A pseudospin-9/2 Bose gas with collision energies 5, 3, 4, 0, 7: bounds for all particle numbers

N bosons share the 10 states of a pseudospin f = 9/2, such as the lowest Landau level of a sphere with 9 vortices. With n_F the number of pairs of total spin F = 1, 3, 5, 7, 9,
H = 5 n₁ + 3 n₃ + 4 n₅ + 7 n₉.
Bound the ground-state energy E_N for every N, and the energy per pair e = lim 2E_N/N².

Bounds are rounded outwards (lower ones down, upper ones up), and the certificate's constant and x_F terms down. Gaps and percentages come from the printed numbers.

The energy per pair is linear in the fractions x_F of pairs with each F, and any condensate bounds it from above. In one Zeeman state the x_F are squared Clebsch–Gordan coefficients, and the energies are about 7 for |9/2⟩, 3.706 for |7/2⟩, 4.257 for |5/2⟩, 4.078 for |3/2⟩ and 4.332 for |1/2⟩. The lowest has x = (0, 0, 0, 8/17, 9/17). Among all superpositions of two Zeeman states, the following have the two lowest interior minima. The state √p |7/2⟩ + √(1 − p) |−3/2⟩ has at most (63/17) p² + 4.0779 (1 − p)² + 3.3179 p(1 − p), which is at most 2.768 at p = 0.542. The state √p |7/2⟩ + √(1 − p) |−1/2⟩ has at most (63/17) p² + 4.33224 (1 − p)² + 4.09736 p(1 − p), which is at most 3.009 at p = 0.579. Varying all 10 amplitudes gives e ≤ 2.707, with x ≈ (0.004, 0.280, 0.065, 0.424, 0.227).

For k = 1, …, 9, the rank-k multipole's square, N + 2 Σ R_k(F) n_F with the 6j symbol R_k(F) = 10{9/2 9/2 F; 9/2 9/2 k}, isn't negative. So G_k = Σ R_k(F) x_F ≥ −1/(N − 1), which tends to 0. Minimizing over the x_F under such conditions bounds e from below. Start from e ≥ 0 at x₇ = 1, and each time impose the violated one that gains most. Bounds come from the unrounded minima.
1. G₂ = (58 x₁ + 23 x₃ − 19 x₅ − 32 x₇ + 36 x₉)/66 is −16/33 there. Imposing G₂ ≥ 0 gives e ≥ 1.745, at x₃ = 32/55 and x₇ = 23/55. In its place, G₃ (which was −0.26) would give 1.466.
2. G₁ = (−95 x₁ − 75 x₃ − 39 x₅ + 13 x₇ + 81 x₉)/99 is −0.386 there. Imposing G₁ ≥ 0 gives e ≥ 2.324, at x₁ = 5/22, x₇ = 41/68 and x₉ = 127/748. In its place, G₃ (which was −0.055) would give 2.035, G₇ (which was −0.11) would give 1.761 and G₄ (which was −0.13) would give 1.753.
3. G₃ = (−4550 x₁ + 555 x₃ + 2709 x₅ − 1568 x₇ + 1764 x₉)/6006 is −0.280 there. Imposing G₃ ≥ 0 gives e ≥ 2.635, at x₃ ≈ 0.294, x₅ ≈ 0.046, x₇ ≈ 0.436 and x₉ ≈ 0.224. In its place, G₈ (which was −0.090) would give 2.371.
4. G₇ = (5746 x₁ − 11424 x₃ + 19176 x₅ + 4603 x₇ + 81 x₉)/43758 is −0.010 there. Imposing G₇ ≥ 0 gives e ≥ 2.679, at x₁ ≈ 0.007, x₃ ≈ 0.278, x₅ ≈ 0.059, x₇ ≈ 0.431 and x₉ ≈ 0.225.
All 9 now hold. As Σ x_F = 1,
5 x₁ + 3 x₃ + 4 x₅ + 7 x₉ ≥ 2.6787 + 5.22 G₂ + 0.809 G₁ + 2.73 G₃ + 4.36 G₇ + 0.0059 x₁,
so for every N, 2.6787 N(N − 1) − 13.119 N ≤ 2E_N ≤ 2.707 N(N − 1). This certificate is rounded. The unrounded one, which isn't printed, proves the stronger 2.679.

Unrounded, the best condensate has, for k ≤ 8, G₁ ≈ 0, G₂ ≈ 0.00016, G₃ ≈ 0.0080, G₄ ≈ 0.026, G₅ ≈ 0.29, G₆ ≈ 0.081, G₇ ≈ 0.0010, G₈ ≈ 0.16. With its energy rounded up to 2.707, the excess of 0.0283 over 2.6787 comes from the certificate's terms (multiplier times value in the unrounded state), led by 2.73·0.00804 for G₃ (78%), 4.36·0.00104 for G₇ (16%) and 5.22·0.000159 for G₂ (3%). The other 3% is rounding and smaller terms.

Any q of the bosons have at least the q-particle ground energy, so that energy per pair also bounds e. It can be taken for the plain H, or after subtracting the best multiples of the G_k.
q | levels | e ≥, plain | e ≥, with G_k | gap | time
2 | 5 | 0.000 | 2.679 | 2.4% | <1 ms
3 | 15 | 1.031 | 2.679 | 2.4% | 90 ms
4 | 43 | 1.550 | 2.679 | 2.4% | 0.2 s
6 | 227 | 1.948 | 2.679 | 2.4% | 0.2 s
8 | 910 | 2.069 | 2.679 | 2.4% | 1 s
Gaps are shares of 213/55 − 2.707, the gain over the mean pair energy. So 2.679 ≤ e ≤ 2.707, with the lower bound from the unrounded certificate. With the energy capped at that upper bound, the linear program proves that the optimal condensate has 0.002 ≤ x₁ ≤ 0.013 and a spin per boson, √(24.75 G₁), of at most 0.92.

At finite N, the bounds on E_N are:
N | ≥ (same certificate) | ≥ (linear program at this N) | ≤ (diagonalization) | ≤ (condensate)
5 | −6.1 | 8.4 | 17.6 | 27.1
6 | 0.8 | 15.3 | 29.3 | 40.7
8 | 22.5 | 38.6 | 58.0 | 75.8
9 | 37.3 | 54.6 | 79.3 | 97.5
12 | 98.0 | 117.3 | 155.1 | 178.7